Replacing an exponential by a rational function for a Yukawa well in three dimensions

(a) A particle in three dimensions has H = −∇² + V with V = −36e^(−r)/r (ħ²/2m = 1). E₀ is its lowest energy. Enclose E₀ using only rational arithmetic for the lower bound.
(b) E₀ is its lowest energy with angular momentum ℓ = 1. The rest is as in (a).
(c) E₀ is its lowest energy with angular momentum ℓ = 2. The rest is as in (a).

Bounds are rounded outwards (lower ones down, upper ones up). Gaps and percentages come from the rounded numbers as printed.

(a) The ground state has no node, so work among radial states. Here ∇²ψ = ψ″ + 2ψ′/r, with weight r².

For real W(r), integrating ‖ψ′ + Wψ‖² by parts gives H = A†A + U, with A = d/dr + W and U = V + div W − W², where div W = W′ + 2W/r (it is enough to treat ψ that vanish near r = 0). As A†A ≥ 0, E₀ ≥ inf U, and a number lies under U if the difference can be written with no negative term. Cutting the series of e^r makes the well deeper, so V may be replaced by a rational function under it.

With V ≥ −36/(r + r²) and W = 6(71r + 75)/(25(r + 1)),
  div W − W² = −12(15123r³ + 30175r² + 13275r − 1875)/(625r(r + 1)²)
  (r + 1)²(U + 7272/25) = 324r²/625 + 12r/5 ≥ 0
so E₀ ≥ −7272/25 = −290.88.

With V ≥ −36/(r + r² + r³/2) and W = 36(r + 1)/(r² + 2r + 2),
  div W − W² = −36(35r³ + 68r² + 28r − 4)/(r(r² + 2r + 2)²)
  (r² + 2r + 2)²(U + 1741/6) = 1741r⁴/6 + 3482r³/3 + 3184r²/3 − 596r/3 + 26/3 = (r − 1/12)²(1741r²/6 + 43525r/36 + 1248) + 1231r²/96 + 4859r/5184 ≥ 0
so E₀ ≥ −1741/6 > −290.167.

Upper bound. With the true V, ψ = e^(−ar) has ⟨H⟩ = a² − 36a(2a/(2a + 1))², least near a = 18.0. For a = 18, E₀ ≤ 324 − 648(36/37)² < −289.446.

So −290.167 ≤ E₀ ≤ −289.446, a gap of 0.22% of the kinetic energy (323). Numerically (uncertified) E₀ ≈ −289.4483. On the same scale the lower bounds −290.880 and −290.167 miss it by 0.44% and 0.22%, and the upper by 0.00071%.

(b) Writing ψ = rYf(r), with Y a spherical harmonic, makes f a radial function in 5 dimensions, with ∇²f = f″ + 4f′/r and weight r⁴.

For real W(r), integrating ‖f′ + Wf‖² by parts gives H = A†A + U, with A = d/dr + W and U = V + div W − W², where div W = W′ + 4W/r (it is enough to treat f that vanish near r = 0).

With V ≥ −36/(r + r²) and W = (42r + 55)/(6(r + 1)),
  div W − W² = −(1764r³ + 3612r² + 775r − 1320)/(36r(r + 1)²)
  r(r + 1)²(U + 213/4) = 17r³/4 + 37r²/6 − 77r/18 + 2/3 = (17/4)r(r − 1/3)² + 9(r − 19/72)² + 23/576 ≥ 0
so E₀ ≥ −213/4 = −53.25.

With V ≥ −36/(r + r² + r³/2) and W = (35r + 46)/(5(r + 1)),
  div W − W² = −(1225r³ + 2520r² + 551r − 920)/(25r(r + 1)²)
  r(r + 1)²(r² + 2r + 2)(U + 101/2) = 3r⁵/2 + 16r⁴/5 + 1593r³/50 + 553r²/25 − 337r/25 + 8/5 = (r − 1/5)²(3r³/2 + 19r²/5 + 833r/25 + 90337/2750) + (6727/2750)(r − 53/155)² ≥ 0
so E₀ ≥ −101/2 = −50.5.

Upper bound. With the true V, f = e^(−ar) has ⟨H⟩ = a² − 18a(2a/(2a + 1))⁴, least near a = 8.77. For a = 26/3, E₀ ≤ 676/9 − 156(52/55)⁴ < −49.537.

So −50.500 ≤ E₀ ≤ −49.537, a gap of 1.3% of the kinetic energy (76.8). Numerically (uncertified) E₀ ≈ −49.5558. On the same scale the lower bounds −53.250 and −50.500 miss it by 4.8% and 1.2%, and the upper by 0.024%.

(c) Writing ψ = r²Yf(r), with Y a spherical harmonic, makes f a radial function in 7 dimensions, with ∇²f = f″ + 6f′/r and weight r⁶.

For real W(r), integrating ‖f′ + Wf‖² by parts gives H = A†A + U, with A = d/dr + W and U = V + div W − W², where div W = W′ + 6W/r (it is enough to treat f that vanish near r = 0).

With V ≥ −36/(r + r²) and W = (7r + 13)/(2(r + 1)),
  div W − W² = −(49r³ + 98r² − 59r − 156)/(4r(r + 1)²)
  r(r + 1)²(U + 281/20) = 9r³/5 + 18r²/5 − 36r/5 + 3 = (r − 2/3)²(9r/5 + 6) + 1/3 ≥ 0
so E₀ ≥ −281/20 = −14.05.

With V ≥ −36/(r + r² + r³/2) and W = (9r + 20)/(3(r + 1)),
  div W − W² = −(81r³ + 198r² − 89r − 360)/(9r(r + 1)²)
  r(r + 1)²(r² + 2r + 2)(U + 31/3) = 4r⁵/3 + 4r⁴/3 + 182r³/9 + 52r²/9 − 212r/9 + 8 = (r − 1/2)²(4r³/3 + 8r²/3 + 203r/9 + 77/3) + 2(r − 127/144)² + 287/10368 ≥ 0
so E₀ ≥ −31/3 > −10.34.

Upper bound. With the true V, f = e^(−ar) has ⟨H⟩ = a² − 12a(2a/(2a + 1))⁶, least near a = 5.30. For a = 11/2, E₀ ≤ 121/4 − 66(11/12)⁶ < −8.90.

So −10.34 ≤ E₀ ≤ −8.90, a gap of 5.1% of the kinetic energy (28.0). Numerically (uncertified) E₀ ≈ −8.988. On the same scale the lower bounds −14.05 and −10.34 miss it by 18% and 4.8%, and the upper by 0.31%.